Exact dimer ground states of a spin-(1, 1, ½, ½) chain with two dimers per cell

Each cell n ∈ ℤ has spins aₙ, bₙ, cₙ and dₙ of lengths 1, 1, ½ and ½ (ħ = 1), in that order. With Tₙ = aₙ + bₙ and Uₙ = cₙ + dₙ,

H = D + λV, D = Σₙ [0.5 Tₙ² + Uₙ²], V = Σₙ [cₙ·Tₙ₊₁ + cₙ·Tₙ − aₙ₊₁·Uₙ].

Singlets on these dimers have energy 0. Bracket the range −λ₋ ≤ λ ≤ λ₊ in which no state is lower.

Bounds are rounded outwards (lower ones down, upper ones up), but values after ≈ are rounded to the nearest. Percentages come from the printed bounds.

If C is a spin, or a sum of spins, outside a dimer of total spin T, and has length at most ℓ, then −r T²/2 ≤ C·T ≤ ℓ T²/2, with r = 1 for ℓ = ½ and ℓ + 1 otherwise, the triplet being the worst case. H ≥ 0 as long as each dimer's term in D pays for its terms in λV.

For λ > 0, the terms of V, grouped by dimer, obey (cₙ₋₁ + cₙ)·Tₙ ≥ −2 Tₙ²/2 and −aₙ₊₁·Uₙ ≥ −Uₙ²/2, so λ₊ ≥ 1/2. H is also the sum of the translates of

0.275 T₁² + 0.225 T₂² + U₁² + λ[c₁·T₂ + c₁·T₁ − a₂·U₁],

which on a₁…b₂ first turns negative at |λ| = 1.3742 for total spin 0, 1.1349 for 1, 1.1574 for 2 and 1.4135 for 3 (and no sooner for any other), so λ₊ ≥ 1.134.

Any state with ⟨λV⟩ < 0 wins once |λ| > ⟨D⟩/|⟨V⟩|. Trial states that gained little or nothing are left out. As a product state that repeats every two cells, couple c₁ + c₂ (spin 1) with b₂ to a singlet, so that, for example, ⟨c₁·b₂⟩ = −1; couple d₂ + a₃ (spin 3/2) with b₃ to total spin ½, pointing up, so that ⟨d₂·b₃⟩ = −5/6, ⟨a₃·b₃⟩ = −5/3, ⟨dᶻ₂⟩ = 5/18, ⟨aᶻ₃⟩ = 5/9 and ⟨bᶻ₃⟩ = −1/3; point d₁, a₂ up. Per cell this has ⟨D⟩ = 8/3 and ⟨V⟩ = −3/2, so λ₊ ≤ 16/9 ≈ 1.7778. The best state of a finite run, with singlets elsewhere, gives λ₊ ≤ 1.5492 on c₁…b₂ (total spin 1), 1.2894 on c₁…d₂ (1), 1.2033 on c₁…b₃ (1) and 1.1933 on c₁…d₃ (1). Matrix-product states of bond dimension χ give λ₊ ≤ 1.18010/0.99479 ≤ 1.1863 (χ = 16). The shares printed above for a₁…b₂ are rounded, so its optimized bound below is higher. Sharing each term among its copies in a cluster, equally or optimally, gives these lower bounds on λ₊:

best cluster tried of each length | equal shares | optimized | short of 1.1863 by | time
c₁…c₂ | 0.825 | 0.825 | 30% | 0.02 s
a₁…b₂ | 1.1019 | 1.136 | 4.2% | 0.04 s
d₁…b₃ | 1.1019 | 1.136 | 4.2% | 0.06 s
c₁…b₃ | 0.834 | 1.140 | 3.9% | 0.2 s
b₁…b₃ | 0.834 | 1.140 | 3.9% | 2 s
c₁…d₃ | 0.962 | 1.140 | 3.9% | 4 s

So 1.14 ≤ λ₊ ≤ 1.1863. The lower bound comes from the row c₁…b₃, and the upper from the state with χ = 16, by separate certificates that are not printed.

For λ < 0, the terms of −V, grouped by dimer, obey −(cₙ₋₁ + cₙ)·Tₙ ≥ −Tₙ²/2 and aₙ₊₁·Uₙ ≥ −2 Uₙ²/2, so λ₋ ≥ 1. H is also the sum of the translates of

0.25 T₁² + 0.25 T₂² + U₁² + λ[c₁·T₂ + c₁·T₁ − a₂·U₁],

which on a₁…b₂ first turns negative at |λ| = 1.1832 for total spin 1, 1.1743 for 2, 1.3803 for 3 and 1.6112 for 4 (and no sooner for any other), so λ₋ ≥ 1.174.

As a product state that repeats every two cells, couple d₁ + b₂ (spin 3/2) with a₂ to total spin ½, pointing up, so that ⟨d₁·a₂⟩ = −5/6, ⟨a₂·b₂⟩ = −5/3, ⟨dᶻ₁⟩ = 5/18, ⟨bᶻ₂⟩ = 5/9 and ⟨aᶻ₂⟩ = −1/3; couple c₂ + a₃ (spin 3/2) with d₂ to total spin 1, pointing up, so that ⟨c₂·d₂⟩ = −5/12, ⟨d₂·a₃⟩ = −5/6, ⟨cᶻ₂⟩ = 5/12, ⟨aᶻ₃⟩ = 5/6 and ⟨dᶻ₂⟩ = −1/4; point b₁, c₁ up. Per cell this has ⟨D⟩ = 101/36 and ⟨V⟩ = 91/54, so λ₋ ≤ 303/182 ≈ 1.6648. Finite runs give λ₋ ≤ 1.5492 on c₁…b₂ (total spin 1), 1.3750 on c₁…d₂ (1), 1.3275 on c₁…b₃ (1) and 1.2853 on c₁…d₃ (2). Matrix-product states give λ₋ ≤ 1.9127/1.5613 ≤ 1.2251 (χ = 4) and 1.7469/1.4464 ≤ 1.2078 (χ = 8). The shares printed above for a₁…b₂ are rounded, so its optimized bound below is higher. Clusters give these lower bounds on λ₋:

best cluster tried of each length | equal shares | optimized | short of 1.2078 by | time
c₁…c₂ | 1.152 | 1.152 | 4.6% | 0.02 s
a₁…b₂ | 1.174 | 1.175 | 2.7% | 0.04 s
a₁…c₂ | 0.936 | 1.179 | 2.4% | 0.08 s
c₁…b₃ | 1.053 | 1.194 | 1.1% | 0.2 s
c₁…c₃ | 1.152 | 1.194 | 1.1% | 0.6 s
b₁…c₃ | 1.152 | 1.194 | 1.1% | 8 s

So 1.194 ≤ λ₋ ≤ 1.2078. The lower bound comes from the row c₁…b₃, and the upper from the state with χ = 8, by separate certificates that are not printed.